Heat-bath dynamics of a lattice gas with excluded distances

Each site of an infinite chain is empty (0) or holds a particle (1). There may be no pair of particles at distance 2. A configuration's weight has a factor 1/2 for each particle and 1/2 for each pair of particles at distance 1. At rate 1 each site is redrawn given all the others. Bound the generator's gap Δ in equilibrium.

All bounds are rounded outwards (lower ones down, upper ones up). The percentage width comes from the printed bounds, as does the percentage after “at least”, which is rounded down.

Minus the generator is H = Σhᵢ, with projectors hᵢ = 1 − (conditional average over site i). In each context, with a dot for that site, the odds of 0:1 are
2:1 in 00·00
4:1 in 00·10 01·00
Elsewhere its value is forced.
The moves connect all fillings of 3 or more sites, so only constants are invariant.

Path coupling gives Δ ≥ κ if a one-site difference between two copies always heals faster, by κ, than it spreads. It spreads to a neighbour at the difference of that neighbour's two flip rates. The worst contexts, one for each net rate:
context | healing rate | spreading rates at offsets −2,−1,1,2 | net
0000·0011 | 1 | 1/3, 2/15, 0, 0 | 8/15
0001·0010 | 1 | 1/5, 2/15, 0, 1/5 | 7/15
0000·0001 | 1 | 1/3, 2/15, 2/15, 0 | 2/5
0000·0010 | 1 | 1/3, 2/15, 0, 1/5 | 1/3
0000·0000 | 1 | 1/3, 2/15, 2/15, 1/3 | 1/15
So Δ ≥ 1/15.

H² is H plus anticommutators, and only nearby ones can be negative. They obey {hᵢ,hⱼ} ≥ −c(hᵢ + hⱼ), with c the largest canonical correlation below 1 between the two sites, given the rest. The leading cases at each distance, one for each nonzero value:
context | joint weights | c²
00··00 | [[8,4], [4,1]] | 8²/(12·5·12·5) = 4/225
00·0·00 | [[2,1], [1,0]] | 1²/(3·1·3·1) = 1/9
00·0·10 | [[4,1], [2,0]] | 2²/(5·2·6·1) = 1/15
00·1·00 | [[4,1], [1,0]] | 1²/(5·1·5·1) = 1/25
So c ≤ 2/15 and 1/3 at distances 1 and 2: H² ≥ (1 − 2Σc)H gives Δ ≥ 1/15.

The transfer matrix on 00, 01, 10, 11 is [[4,2,0,0], [0,0,4,1], [4,0,0,0], [0,0,4,0]]/4. From 8x⁴ − 8x³ − 4x − 1 = 0 its top eigenvalue is 1.334, with left vector (1, 0.3749, 0.3338, 0.07027) and right (1, 0.6675, 0.7498, 0.5621). Unrounded, these give P(000) = 0.487, P(001) = 0.162, P(010) = 0.137, P(011) = 0.026, P(100) = 0.162, P(110) = 0.026.

Upper bounds. A test function Σₓe^(ikx)uₓ gives Δ ≤ f/S, its Dirichlet form over its variance, per site. Below, [w] is 1 where the string w occurs and 0 elsewhere. For u = [0] at k = π/2, f sums probability × rate × |change|² over one direction of each move that contributes: (1→0)1 0.025650 × 4/5 × 1; 0(1→0)0 0.13684 × 2/3 × 1; 1(1→0) 0.025650 × 4/5 × 1. S is the Fourier sum of the covariances at all distances, and both come from unrounded values. The best few distinct bounds from each length of string, with k the best multiple of π/2 or π/3 for each u:
u | mean | covariance at distance 0, 1, … | k | S | f | Δ ≤
[0] | 0.812 | 0.153, −0.00975, −0.0354 | π/2 | 0.2437 | 0.1323 | 0.543
[00] | 0.649 | 0.228, 0.0652, −0.0566 | π/2 | 0.3789 | 0.2235 | 0.590
[01] | 0.162 | 0.136, −0.0264, −0.0264 | π/2 | 0.2031 | 0.1323 | 0.652
[001] | 0.162 | 0.136, −0.0264, −0.0264 | π/2 | 0.2031 | 0.1323 | 0.652
[010] | 0.137 | 0.118, −0.0187, −0.0187 | 2π/3 | 0.1734 | 0.1323 | 0.763
[0010] | 0.137 | 0.118, −0.0187, −0.0187, 0.0101 | 2π/3 | 0.1734 | 0.1323 | 0.763
Optimizing u on 3, 4, 5, 7, 9 sites (2, 3, 6, 15, 40 parameters, 0.09 s) gives Δ ≤ 0.5317, 0.5310, 0.52464, 0.52456, 0.52456 at k = 13π/24.

Lower bounds. Let εₘ be the least nonzero level of m consecutive terms with the worst fixed boundary. Terms more than 2 apart commute, so their products are ≥ 0, and ‖h‖ ≤ 1. Squaring the block and adding its translates, as Knabe did, then gives Δ ≥ (mεₘ − 2²)/(m − 2). Gosset and Mozgunov's weights j(m + 1 − j) on the terms give (275/252)(ε₉ − 123/275) at m = 9. A semidefinite program also finds a γ for which H² − γH splits into positive m-term pieces and positive distant products, so Δ ≥ γ.
m | largest matrix | εₘ ≥ | that boundary | Knabe | Gosset–Mozgunov | unknowns in the program | γ | seconds
3 | 6 | 0.6907 | 00…00 | none | none | 12 | 0.401 | 0.06
4 | 9 | 0.6467 | 00…00 | none | none | 43 | 0.415 | 0.09
5 | 15 | 0.6274 | 00…00 | none | none | 130 | 0.513 | 0.1
6 | 25 | 0.5984 | 00…00 | none | none | 371 | 0.5172 | 0.2
7 | 40 | 0.5959 | 00…00 | 0.0342 | none | 1020 | 0.5232 | 0.6
8 | 64 | 0.5752 | 00…00 | 0.100 | 0.0480 | 2754 | 0.52395 | 5
9 | 104 | 0.5752 | 00…01 | 0.168 | 0.139 | 7344 | 0.52405 | 65

So 0.52405 ≤ Δ ≤ 0.52456, a width of 0.097% of the upper bound. The level ε₉ exceeds Δ by at least 9.6%.